Counting the levels of Li²⁺ beside an antiproton under −0.28125 at R = 8

An electron in ℝ³ has H = −½Δ − 3/r_A + 1/r_B in atomic units, with A and B fixed 8 apart. How many states, not counting spin, lie below E = −0.28125?

Intervals for energies are rounded outwards (lower ends down, upper ends up). The percentage comes from the printed numbers.

The united atom, of charge 2, has n < 8/3 there, or 1 + 4 = 5 states. Separate atoms, each shifted by the other charge over R, have 1 + 4 + 9 = 14 on A under −13/32. The classical phase space holds 12.8. None of this is a proof.

With ξ = (r_A+r_B)/8, η = (r_B−r_A)/8 and axial angular momentum ±m, 2r_Ar_B(H + 0.28125) splits into
X = −∂(ξ²−1)∂ + m²/(ξ²−1) + 9(ξ²−1) − 16ξ and Y = −∂(1−η²)∂ + m²/(1−η²) + 9(1−η²) − 32η.
Its positive prefactor keeps the number of negative directions, so each pair of eigenvalues with αᵢ + βⱼ < 0 is one level under −0.28125, whose united-atom name has l = j+m and n = i+l+1. On Laguerre and Legendre series X and Y are diagonal plus squares. Dropping all squares gives αᵢ ≥ 6(2i+m+1) − m²/4 − 184/9 and βⱼ ≥ l(l+1) − 32. Keeping the squares among the first N and L coefficients raises these floors, and setting the other coefficients to zero gives ceilings. That brackets the number of levels at each m:
N | L | m=0 | m=1 | m=2 | m≥3 | states | time
0 | 0 | 0–21 | 0–13 | 0–8 | 0–5 | 0–73 | 1 ms
2 | 3 | 3–15 | 2–7 | 1–3 | 0–1 | 9–37 | 4 ms
3 | 5 | 5–10 | 3 | 1 | 0 | 13–18 | 5 ms
4 | 7 | 6 | 3 | 1 | 0 | 14 | 6 ms

Here are the eigenvalues, each certified to a unit in its last place, and the last β with which each α has a negative sum. All of them grow with m, so the first empty m ends the list.
m = 0: α = −11.9, −0.9, 13.7, 31.0, …; β = −22.7, −4.9, 10.4, 22.7, …. −11.9 pairs up to 10.4 (1sσ to 3dσ); −0.9 pairs up to −4.9 (2sσ, 3pσ); 13.7 pairs up to −22.7 (3sσ).
m = 1: α = −7.5, 5.6, 21.6, …; β = −13.0, 3.6, 17.7, …. −7.5 pairs up to 3.6 (2pπ, 3dπ); 5.6 pairs up to −13.0 (3pπ).
m = 2: α = −2.9, 11.9, …; β = −3.0, 12.7, …. −2.9 pairs up to −3.0 (3dδ).
m = 3: α = 1.9, …; β = 7.7, …. No sum is negative.
That makes exactly 6 + 2×(3 + 1) = 14 states.

Compared with the united atom, 3pπ, 3pσ, 3dσ, 3dδ, 3sσ and 3dπ have sunk below −0.28125. The last level in is 3dσ, in [−0.321, −0.320], and the first out is 4sσ, in [−0.212, −0.211]. Phase space was 8.6% too low.

At R = 4, X's last terms become 2.25(ξ²−1) − 8ξ, and Y's 2.25(1−η²) − 16η.
m = 0: α = −7.2, −1.7, 6.8, 17.4, …; β = −10.2, 0.8, 9.7, …. −7.2 pairs up to 0.8 (1sσ, 2pσ); −1.7 pairs up to 0.8 (2sσ, 3pσ); 6.8 pairs up to −10.2 (3sσ).
m = 1: α = −5.6, 1.8, 11.5, …; β = −4.0, 6.2, …. −5.6 pairs up to −4.0 (2pπ); 1.8 pairs up to −4.0 (3pπ).
m = 2: α = −3.8, 5.1, …; β = 2.8, 12.7, …. −3.8 pairs up to 2.8 (3dδ).
m = 3: α = −1.8, …; β = 10.6, …. No sum is negative.
That makes exactly 5 + 2×(2 + 1) = 11 states. From R = 8, the list loses 3dπ and 3dσ.

At R = 16, X's last terms become 36(ξ²−1) − 32ξ, and Y's 36(1−η²) − 64η.
m = 0: α = −21.8, 1.1, 27.7, 57.5, …; β = −48.3, −18.0, 9.2, 32.9, …. −21.8 pairs up to 9.2 (1sσ to 3dσ); 1.1 pairs up to −18.0 (2sσ, 3pσ); 27.7 pairs up to −48.3 (3sσ).
m = 1: α = −11.4, 13.5, 41.8, …; β = −32.3, −3.5, 22.1, …. −11.4 pairs up to −3.5 (2pπ, 3dπ); 13.5 pairs up to −32.3 (3pπ).
m = 2: α = −0.9, 25.8, …; β = −16.1, 11.3, …. −0.9 pairs up to −16.1 (3dδ).
m = 3: α = 9.6, …; β = 0.4, …. No sum is negative.
That makes exactly 6 + 2×(3 + 1) = 14 states.